Boundary terms in a cluster bound for the t–J–V model on the chain at n = 2/3

Spin-½ electrons move on an infinite one-dimensional lattice, and the operators c are projected so that no site is doubly occupied. The bonds are j–(j+1). Each site has two bonds.

  H = Σ_bonds [−t T_ij + V n_i n_j + J(S_i·S_j − (1/4) n_i n_j)],

with T_ij = Σ_σ (c†_iσ c_jσ + h.c.), n_i = n_i↑ + n_i↓ and S_i the spin at i. Here t = 1, V = 2 and J = 1.5. There are n = 2/3 electrons per site, and e is the ground-state energy per site.

Take 8 consecutive sites, numbered 1 to 8. Which equalities between the means of equivalent operators raise its lower bound on e most, starting from equal weights?

Bounds are rounded outwards (lower ones down, upper ones up). Gaps and percentages come from the printed numbers.

Averaging a ground state over the lattice's symmetries keeps its energy and gives equivalent terms equal means. So if a cluster operator h has the same total coefficient, for each type of term, as one cell of H − μ Σ n_i, then e − (2/3)μ = ⟨h⟩, which is at least the lowest level λ of h over all sectors of particle number and Sᶻ. Each bound has its own best μ, and a cluster's means refer to a mixture of the lowest states of h with the right density. The cluster has the bonds 12 23 34 45 56 67 78. Equal weights give
  h = −(1/7)(T_12 + T_23 + T_34 + T_45 + T_56 + T_67 + T_78) + (3/14)(S_1·S_2 + S_2·S_3 + S_3·S_4 + S_4·S_5 + S_5·S_6 + S_6·S_7 + S_7·S_8) + (13/56)(n_1 n_2 + n_2 n_3 + n_3 n_4 + n_4 n_5 + n_5 n_6 + n_6 n_7 + n_7 n_8) − μ[0.125(n_1 + n_2 + n_3 + n_4 + n_5 + n_6 + n_7 + n_8)],
and e ≥ −0.3256 at μ ≈ 2.46. The largest sector has 560 states. Some of the means that should agree are (uncertified)
  T_12 0.448, T_23 0.692, T_34 0.483, T_45 0.605;
  S_1·S_2 −0.311, S_2·S_3 −0.088, S_3·S_4 −0.139, S_4·S_5 −0.180;
  n_1 n_2 0.444, n_2 n_3 0.188, n_3 n_4 0.287, n_4 n_5 0.290;
  n_1 0.878, n_2 0.565, n_3 0.593, n_4 0.631.

Upper bounds come from trial states. Uncorrelated sites, filled at random, have energy 13/18. A Fermi sea with one fixed spin direction on each site in a tripled cell (hardly any net spin, densities that differ by up to 0.50 on equivalent sites) gives e ≤ 0.0834. Matrix-product states of bond dimension 16, 40 and 100 give e ≤ −0.2270, −0.2291 and −0.2295. A gap is the distance from a lower bound to −0.2295, relative to the energy 13/18 + 0.2295 ≈ 0.9517 gained over the uncorrelated sites.

If operators F and G are equivalent in the lattice, a multiple of F − G may be added to h, and the best one forces ⟨F⟩ = ⟨G⟩. Below, operators are averaged over the permutations generated by (1 8)(2 7)(3 6)(4 5). We write S_ij = ½ c†_i σ c_j + h.c. (σ being the Pauli matrices). For the five types of operator whose means disagree most, among simple ones on up to three orbitals, imposing just the most violated relation gives
  n_1 T_67 − n_2 T_78, with mean 0.361: e ≥ −0.3019;
  S_2·S_34 − S_1·S_23, with mean 0.345: e ≥ −0.2951;
  n_1 T_23 − n_2 T_34, with mean 0.340: e ≥ −0.3068;
  n_1 − n_2, with mean 0.313: e ≥ −0.2917;
  n_1 n_2 − n_2 n_3, with mean 0.256: e ≥ −0.3048.
Each step below makes such trials and keeps the best, reoptimizing all coefficients.
step | F | G | ⟨F⟩, ⟨G⟩ before | both after | lower bound | its rise as a share of the starting gap
1 | n_1 | n_2 | 0.878, 0.565 | 0.734 | −0.2917 | 35%
2 | S_4·S_23 | S_1·S_23 | −0.122, −0.363 | −0.235 | −0.2740 | 18%
3 | n_1 n_2 | n_3 n_4 | 0.425, 0.279 | 0.349 | −0.2707 | 3.4%
4 | S_3·S_24 | S_2·S_13 | −0.178, −0.273 | −0.222 | −0.2657 | 5.2%
5 | n_3 T_12 | n_3 T_45 | 0.509, 0.431 | 0.500 | −0.2631 | 2.7%
6 | T_45 | T_23 | 0.586, 0.493 | 0.541 | −0.2602 | 3.0%
7 | n_2 T_13 | n_4 T_35 | 0.213, 0.153 | 0.185 | −0.2593 | 0.9%
8 | n_3 T_27 | n_2 T_16 | −0.046, −0.122 | −0.083 | −0.2582 | 1.1%
9 | S_4·S_56 | S_1·S_23 | −0.202, −0.227 | −0.219 | −0.2576 | 0.6%
10 | n_1 S_2·S_3 | n_3 S_1·S_2 | −0.047, −0.065 | −0.057 | −0.2568 | 0.8%
11 | n_1 n_4 n_5 | n_2 n_5 n_6 | 0.254, 0.238 | 0.243 | −0.2564 | 0.4%
12 | S_2·S_67 | S_1·S_56 | −0.069, −0.082 | −0.074 | −0.2563 | 0.1%
13 | S_3·S_45 | S_3·S_12 | −0.212, −0.222 | −0.215 | −0.2562 | 0.1%
14 | n_1 T_23 | n_3 T_12 | 0.465, 0.457 | 0.459 | −0.2560 | 0.2%
15 | n_4 T_12 | n_3 T_56 | 0.348, 0.341 | 0.345 | −0.2560 | 0%

At step 4 the largest mismatch, 0.112 between n_2 T_13 and n_4 T_35, would have gained 0.0029, against 0.0050 for the one kept. Steps 2, 4, 5, 7, 8, 9, 10, 11, 12, 13, 14 and 15 bring in operators that h did not contain. Rounded to three decimals, the final certificate, at μ = 2.62, adds to h
  0.207(n_1 − n_2) + 0.04(S_4·S_23 − S_1·S_23) + 0.095(n_1 n_2 − n_3 n_4) + 0.021(S_3·S_24 − S_2·S_13) + 0.164(n_3 T_12 − n_3 T_45) + 0.112(T_45 − T_23) + 0.023(n_2 T_13 − n_4 T_35) + 0.018(n_3 T_27 − n_2 T_16) + 0.035(S_4·S_56 − S_1·S_23) + 0.094(n_1 S_2·S_3 − n_3 S_1·S_2) + 0.03(n_1 n_4 n_5 − n_2 n_5 n_6) + 0.024(S_2·S_67 − S_1·S_56) + 0.027(S_3·S_45 − S_3·S_12) + 0.047(n_1 T_23 − n_3 T_12) + 0.021(n_4 T_12 − n_3 T_56).
With 0, 1, 2, … electrons the lowest levels are about 0.00, −0.64, −1.29, −1.70, −1.959, −2.003, −2.003, −1.93, −1.69. The proved minimum gives e ≥ −2.0027 + 2.62 × 2/3 ≥ −0.2561. Keeping more decimals of the minimum gives −0.2560.

Optimizing the weights of H's terms imposes 12 relations and gives −0.2551. Whole families add to that:
family | more relations | lower bound | share of that gap closed
+ S_k·S_ij | 51 | −0.2550 | 0.4%
+ n_k T_ij | 51 | −0.2550 | 0.4%
+ n_k S_i·S_j | 51 | −0.2550 | 0.4%
+ the families on up to two orbitals together | 18 | −0.2551 | 0%
The single families' largest mismatches at the optimized weights are S_1·S_23 −0.215 against S_3·S_12 −0.219; n_4 T_13 0.167 against n_1 T_24 0.164; n_1 S_2·S_3 −0.060 against n_3 S_1·S_2 −0.062.
The families S_i·S_j, T_ij, n_i n_j and n_k n_i n_j, with 34 relations in all, gain next to nothing alone and have no row.

The gap 0.0256 of the bound −0.2551 splits among the terms of H by the difference of their uncertified means:
term | coefficient per site | mean in the bound | in the best trial state | part of the gap
T_ij | −1 | 0.53889 | 0.52542 | 0.0135
S_i·S_j | 1.5 | −0.19375 | −0.18802 | 0.0086
n_i n_j | 1.625 | 0.35354 | 0.35566 | 0.0034
These approximate parts add up to 0.0255.

Result: −0.2550 ≤ e ≤ −0.2295, a gap of 2.7%. The lower bound comes from adding the family S_k·S_ij, by a separate certificate that is not shown. The best mean-field energy found, 0.0834, is too high by 0.3129 to 0.3384.